O(3) quantum rotors on the rectangular lattice

Each site of the infinite rectangular lattice has a unit vector n with 3 components, whose squared angular momentum L² has levels l(l + 1). A site has 2 horizontal bonds and 2 vertical bonds.
H = ½ Σ L_i² − Σ_horizontal n_i·n_j − 2 Σ_vertical n_i·n_j.
Bound the ground-state energy per site, e.

Bounds are rounded outwards (lower ones down, upper ones up). Gaps come from the printed bounds.

Write the coupling as −3n·γn, where the matrix γ has 1/6 on horizontal bonds and 1/3 on vertical bonds. Then −1 ≤ γ ≤ 1, and dropping L² gives e ≥ −3. Next give each bond the share |γ_ij| of its ends' kinetic energy. Its ground state is rotation invariant, and there it is |γ_ij| times the pendulum L² − 6 cos θ, with cos θ = n_i·n_j, which is tridiagonal on the zonal harmonics C_l, since cos θ C_l = ((l + 1)C_(l+1) + l C_(l−1))/(2l + 1). Its off-diagonal entries are negative, so putting any positive numbers in place of the C_l bounds it by the least ratio of a row's value to its C_l. Successive ratios C_l/C_(l−1) = 0.51, 0.285, 0.177, 0.136, 1, 1, … give at least −3.062. The shares add up to ½ per site, so e ≥ −1.531.

Completing a square gives L_i² ≥ div F_i − F_i² for any tangent field F_i. For a matrix B = b(γ), let F_i be the part of (Bn)_i tangent to the sphere, and s = n_i·(Bn)_i. Then L_i² ≥ 2(B_ii − s) + s² − (Bn)_i², and s² − 2s ≥ −1. What is left of H is a quadratic form in unit vectors, which its extreme eigenvalue bounds, so
e ≥ tr b − 1/2 − ½ max(b² + 6γ),
with the trace taken per site and the maximum over −1 ≤ γ ≤ 1. Closed walks, with steps u = 1/6 and v = 1/3, give tr γ² = 2u² + 2v² = 5/18, tr γ⁴ = 6u⁴ + 24u²v² + 6v⁴ = 11/72 and tr γ⁶ = 20u⁶ + 180u⁴v² + 180u²v⁴ + 20v⁶ ≈ 0.105, while tr γ = tr γ³ = tr γ⁵ = 0.
b = 2.04 − 1.47γ has tr b = 2.04 and b² + 6γ = 4.1616 + 0.0024γ + 2.1609γ² ≤ 6.325, so e ≥ −1.623.
b = 2.44 − 1.44γ − 0.67γ² has tr b ≈ 2.25389 and b² + 6γ = 5.9536 − 1.0272γ − 1.196γ² + 1.9296γ³ + 0.4489γ⁴ ≤ 6.109, so e ≥ −1.301.
b = 2.46 − 1.22γ − 0.61γ² − 0.4γ³ has tr b ≈ 2.29056 and b² + 6γ = 6.0516 − 0.0024γ − 1.5128γ² − 0.4796γ³ + 1.3481γ⁴ + 0.488γ⁵ + 0.16γ⁶ ≤ 6.053, so e ≥ −1.236.
The spherical model's b = √(6 − 6γ) has tr b ≥ 2.3362 by Gauss quadrature, so e ≥ −1.164, which is the spin-wave energy less 1/2.

From above, independent rotors with |ψ|² = exp(κ cos θ) have ⟨cos θ⟩ = m(κ) = coth κ − 1/κ and energy ¼κm − 3m². At κ = 4.3, m = 0.7678 and e ≤ −0.943. The bound from a Jastrow state, |ψ|² = exp(−0.57 × potential energy), is only −0.422.

The table collects the lower bounds, by the degree of b. Gaps to −0.943 are relative to the best trial state's |e|, 0.943.
method | e ≥ | gap | seconds
single bonds | −1.531 | 62% | –
degree 1 | −1.623 | 72% | 0.007
degree 2 | −1.301 | 38% | 0.007
degree 3 | −1.236 | 31% | 0.01
degree 5 | −1.188 | 26% | 0.03
degree 8 | −1.172 | 24% | 0.06
square root | −1.164 | 23% | 0.1
So −1.164 ≤ e ≤ −0.943. Second-order perturbation theory gives −(1 + 4)/6 ≈ −0.833, above a trial state. Spin waves give −3 + 2.336 ≈ −0.66, above a trial state.
The structure factor S(k) averages to n² = 1 over the zone. For k ≠ 0, reflection positivity caps each component's susceptibility at 1/ε, with ε = 6(1 − γ(k)), and its double commutator with H is 2/3. So S(k) ≤ ½√(6/ε), whose average is at most ½√6 × 0.535. The rest, at least 0.34, must sit at k = 0, which proves long-range order.

With the coupling scaled, and the better lower bound's gap relative to the size of the upper bound:
factor | e ≥ (bonds) | e ≥ (square root) | e ≤ | state | gap
1/8 | −0.0455 | −0.0198 | −0.0125 | Jastrow | 58%
1/4 | −0.169 | −0.082 | −0.046 | Jastrow | 78%
1/2 | −0.548 | −0.349 | −0.181 | product | 93%
2 | −3.811 | −3.197 | −2.921 | product | 9.4%
4 | −8.80 | −7.83 | −7.48 | product | 4.7%
16 | −41.35 | −39.16 | −38.58 | product | 1.5%